A wire network of six cells at flux 3/10 per square

· · · 1
2 3 4 5
2 6 · ·

Equal digits mark the unit squares of one cell, and thin wires follow the cells' outlines. With f = 3/10 flux quanta per square, bound the lowest eigenvalue λ of (−i d/ds − a)², where a is the vector potential along a wire and junctions are Kirchhoff. In a superconductor, λ sets the Little–Parks shift of Tc.

Bounds are rounded outwards (lower ones down, upper ones up). Percentages come from the printed bounds.

From the picture's lower left corner, the junctions are at A(1, 2), B(2, 2), C(3, 2), D(4, 2), E(1, 1), F(2, 1), G(3, 1), H(1, 0). A ring of length P whose flux is δ from an integer costs at least (2πδ/P)². Share out each wire's kinetic energy among rings:

cells enclosed | wires | P | flux | level | share | share×level ≥
1 | CD CD′ | 4 | 3/10 | 9π²/400 | 1/2 | 0.111
2 | AE AH EH | 6 | 3/5 | 4π²/225 | 1/2 | 0.087
3 | AB AE BF EF | 4 | 3/10 | 9π²/400 | 1/2 | 0.111
6 | EF EH FH | 4 | 3/10 | 9π²/400 | 1/2 | 0.111
1, 5 | CD′ CG DG | 6 | 3/5 | 4π²/225 | 1/2 | 0.087
4, 5 | BC BF CD DG FG | 6 | 3/5 | 4π²/225 | 1/2 | 0.087
2, 3, 4, 6 | AB AH BC CG FG FH | 10 | 3/2 | π²/100 | 1/2 | 0.049

No wire's shares may exceed 1 in all, and each wire collects share×level from every ring through it. The phase θ is for later.

wire | cells beside it | ℓ | θ = 2πf∫x dy | share used | cost per probability
AB | 3 | 1 | 0 | 1 | 0.111 + 0.049 = 0.160
AE | 2, 3 | 1 | −3π/5 | 1 | 0.087 + 0.111 = 0.198
AH | 2 | 4 | 0 | 1 | 0.087 + 0.049 = 0.136
BC | 4 | 1 | 0 | 1 | 0.087 + 0.049 = 0.136
BF | 3, 4 | 1 | −6π/5 | 1 | 0.111 + 0.087 = 0.198
CD | 1, 5 | 1 | 0 | 1 | 0.111 + 0.087 = 0.198
CD′ | 1 | 3 | −3π/5 | 1 | 0.111 + 0.087 = 0.198
CG | 4, 5 | 1 | −9π/5 | 1 | 0.087 + 0.049 = 0.136
DG | 5 | 2 | −12π/5 | 1 | 0.087 + 0.087 = 0.174
EF | 3, 6 | 1 | 0 | 1 | 0.111 + 0.111 = 0.222
EH | 2, 6 | 1 | −3π/5 | 1 | 0.087 + 0.111 = 0.198
FG | 4 | 1 | 0 | 1 | 0.087 + 0.049 = 0.136
FH | 6 | 2 | −6π/5 | 1 | 0.111 + 0.049 = 0.160

The cheapest wire bounds the whole, so λ ≥ 0.136, set by AH, BC, CG and FG. From above, London's trial state has constant modulus. If its phase winds (0, 1, 0, 0, 0, 0) times around the cells, its loop currents 2πj obey Kirchhoff's equations, with lengths as resistances and winding − flux as the source:

4j₁ − j₅ = −3/10
6j₂ − j₃ − j₆ = 1 − 3/5
−j₂ + 4j₃ − j₄ − j₆ = −3/10
−j₃ + 4j₄ − j₅ = −3/10
−j₁ − j₄ + 4j₅ = −3/10
−j₂ − j₃ + 4j₆ = −3/10

Thus j ≈ (−0.1094, 0.0287, −0.1282, −0.1415, −0.1377, −0.0999), and Σj×(right side) ≈ 0.1965. Times 4π², over the total length 20, this gives λ ≤ 0.3879. The windings (0, 1, 0, 1, 0, 0) give the next-lowest value, 0.4022.

Solving on each wire gives an exact count. The levels below k² number Σ⌊kℓ/π⌋ plus the negative pivots of the Hermitian matrix with diagonal Σ cot kℓ and off-diagonals −Σexp(iθ)/sin kℓ.

Here every kℓ is below π, so only the pivots count.

k | pivots, A to H | count
0.5015 | 3.18, 4.11, 4.49, 1.63, 3.50, 3.53, 2.18, 5.1×10⁻⁵ | 0
0.5016 | 3.18, 4.11, 4.48, 1.63, 3.50, 3.53, 2.18, −0.0023 | 1

The count gives 0.25150 ≤ λ ≤ 0.25161. The rings reach 54% of that upper bound, and London's exceeds it by 54%.

The three methods at this and other fields:

flux f | rings' bound, best shares | λ | London's bound | windings
1/12 | 0.0276 | 0.0489 to 0.0490 | 0.0500 | (0, 0, 0, 0, 0, 0)
1/6 | 0.101 | 0.172 to 0.173 | 0.200 | (0, 0, 0, 0, 0, 0)
1/4 | 0.144 | 0.248 to 0.249 | 0.296 | (0, 1, 0, 0, 0, 0)
3/10 | 0.141 | 0.25150 to 0.25161 | 0.388 | (0, 1, 0, 0, 0, 0)
1/3 | 0.105 | 0.248 to 0.249 | 0.414 | (0, 1, 0, 1, 0, 0)
5/12 | 0.0632 | 0.222 to 0.223 | 0.444 | (0, 1, 1, 0, 1, 0)
1/2 | 0.154 | 0.202 to 0.203 | 0.447 | (0, 1, 1, 0, 1, 0)